A sum of squares for a Heisenberg magnet on a graph of six sites and eight bonds

Site i has spin sᵢ and spin vector Sᵢ (ħ = 1). Enclose the lowest eigenvalue E₀ of
  (a) H = S₁·S₂ + S₁·S₃ + S₁·S₄ + 2S₂·S₅ + S₃·S₄ + S₃·S₅ + S₄·S₅ + S₅·S₆, with all spins 1/2
  (b) H = S₁·S₂ + 2S₁·S₃ + 2S₁·S₄ + 2S₂·S₅ + 4S₃·S₄ + S₃·S₅ + S₄·S₅ + 4S₅·S₆, with all spins 1/2

Bounds are rounded outwards (lower ones down, upper ones up). Percentages come from the rounded numbers as printed.

(a) The aim is to write the energy as a constant plus squares A†A, whose means cannot be negative. Write [i j] for 4Sᵢ·Sⱼ. For spins ½, [i j]² = 3 − 2[i j] and [i j][j k] + [j k][i j] = 2[i k]. H is unchanged by the site permutation (3 4). Average the ground state over the group that this generates, and write ≃ between operators that then have equal means. Let K = 4H ≃ [1 2] + 2[1 3] + 2[2 5] + [3 4] + 2[3 5] + [5 6], and take
  A₁ = 1 − [1 2] − 2[2 3] − 2[2 4] + 2[3 4]
    A₁² = 40 − 4[1 2] − 20[2 3] − 20[2 4] + 4[3 4] + 4[1 3] + 4[1 4] − 4[1 2][3 4] ≃ 40 − 4[1 2] − 40[2 3] + 4[3 4] + 8[1 3] − 4[1 2][3 4]
  A₂ = 9 + 2[1 2] + 2[1 3] + 2[1 4] + [3 4]
    A₂² = 120 + 28[1 2] + 32[1 3] + 32[1 4] + 24[3 4] + 8[2 3] + 8[2 4] + 4[1 2][3 4] ≃ 120 + 28[1 2] + 64[1 3] + 24[3 4] + 16[2 3] + 4[1 2][3 4]
  A₃ = 4 + [1 2] + [2 5]
    A₃² = 22 + 6[1 2] + 6[2 5] + 2[1 5]
  A₄ = 7 + 2[2 5] + [3 5] + [4 5] + [5 6]
    A₄² = 70 + 20[2 5] + 12[3 5] + 12[4 5] + 12[5 6] + 4[2 3] + 4[2 4] + 4[2 6] + 2[3 4] + 2[3 6] + 2[4 6] ≃ 70 + 20[2 5] + 24[3 5] + 12[5 6] + 8[2 3] + 4[2 6] + 2[3 4] + 4[3 6]
Let W = A₁² + A₂² + 2A₃² + 3A₄², and compare it with the energy term by term:
operator | coefficient in W | in 36K
[1 2] | −4 + 28 + 2·6 = 36 | 36
[1 3] | 8 + 64 = 72 | 72
[2 5] | 2·6 + 3·20 = 72 | 72
[3 4] | 4 + 24 + 3·2 = 34 | 36
[3 5] | 3·24 = 72 | 72
[5 6] | 3·12 = 36 | 36
[2 3] | −40 + 16 + 3·8 = 0 | 0
[1 2][3 4] | −4 + 4 = 0 | 0
[1 5] | 2·2 = 4 | 0
[2 6] | 3·4 = 12 | 0
[3 6] | 3·4 = 12 | 0
1 | 40 + 120 + 2·22 + 3·70 = 414 | 0
So 36K ≃ W − 414 + 2[3 4] − 4[1 5] − 12[2 6] − 12[3 6]. As ⟨W⟩ ≥ 0 and each bracket is −3 or 1, 4E₀ ≥ (−414 − 6 − 4 − 12 − 12)/36 = −112/9 ≥ −12.4445.

For an upper bound, take the state with
  S₂ + S₆ (spin 1) and S₁ + S₅ (spin 1) coupled to spin 0, with scalar product −2
  the singlet S₃·S₄ = −3/4
In a group of sites at its largest spin p, Sᵢ acts as sᵢ/p times the group's spin, and an inner bond gives sᵢsⱼ. A bond between separate factors of the state gives ⟨Sᵢᶻ⟩⟨Sⱼᶻ⟩. This gives ⟨H⟩ = −1/2 + 2·(−1/2) − 3/4 − 1/2 = −11/4 = −2.75.

Hence −3.1112 ≤ E₀ ≤ −2.75, a gap of 13% of the trial energy's depth below the spectrum's mean (at 0). Numerically (uncertified) E₀ ≈ −2.9263, so the lower bound has 51% of the slack.

(b) Average as before. Let K = 4H ≃ [1 2] + 4[1 3] + 2[2 5] + 4[3 4] + 2[3 5] + 4[5 6], and take
  A₁ = 6 + [2 5] + 2[5 6]
    A₁² = 51 + 10[2 5] + 16[5 6] + 4[2 6]
  A₂ = 3 + [1 3] + [1 4] + [3 4]
    A₂² = 18 + 6[1 3] + 6[1 4] + 6[3 4] ≃ 18 + 12[1 3] + 6[3 4]
  A₃ = [2 5] + 2[2 6]
    A₃² = 15 − 2[2 5] + 4[5 6] − 8[2 6]
  A₄ = 3 + [3 4] + [3 5] + [4 5]
    A₄² = 18 + 6[3 4] + 6[3 5] + 6[4 5] ≃ 18 + 6[3 4] + 12[3 5]
Let W = 4A₁² + 6A₂² + 2A₃² + 3A₄²:
operator | in W | in 18K
[1 2] | 0 | 18
[1 3] | 6·12 = 72 | 72
[2 5] | 4·10 + 2·(−2) = 36 | 36
[3 4] | 6·6 + 3·6 = 54 | 72
[3 5] | 3·12 = 36 | 36
[5 6] | 4·16 + 2·4 = 72 | 72
[2 6] | 4·4 + 2·(−8) = 0 | 0
1 | 4·51 + 6·18 + 2·15 + 3·18 = 396 | 0
So 18K ≃ W − 396 + 18[1 2] + 18[3 4]. Thus 4E₀ ≥ (−396 − 54 − 54)/18 = −28.

For an upper bound, take 4a − b, where a = (1,2)(3,4)(5,6), b = (1,6)(2,5)(3,4) are products of singlets (↑↓ − ↓↑)/√2. Between two of them, Sᵢ·Sⱼ is −3/4 or 3/4 times the overlap if their bonds link i to j in an odd or even number of steps, and otherwise 0. So
  ⟨a|H|a⟩ = (3/4)(−1 − 4 − 4) = −27/4
  ⟨a|b⟩ = −1/2, ⟨a|H|b⟩ = (−3/8)(−1 − 2 − 4 − 4) = 33/8
  ⟨b|H|b⟩ = (3/4)(−2 − 4) = −9/2
and ⟨H⟩ = [16·(−27/4) − 8·(33/8) − 9/2]/[16 − 8·(−1/2) + 1] = −97/14 ≤ −6.9285.

Hence −7 ≤ E₀ ≤ −6.9285, a gap of 1.0% of the trial energy's depth below the spectrum's mean (at 0). Numerically E₀ ≈ −6.9294, so the lower bound has 99% of the slack.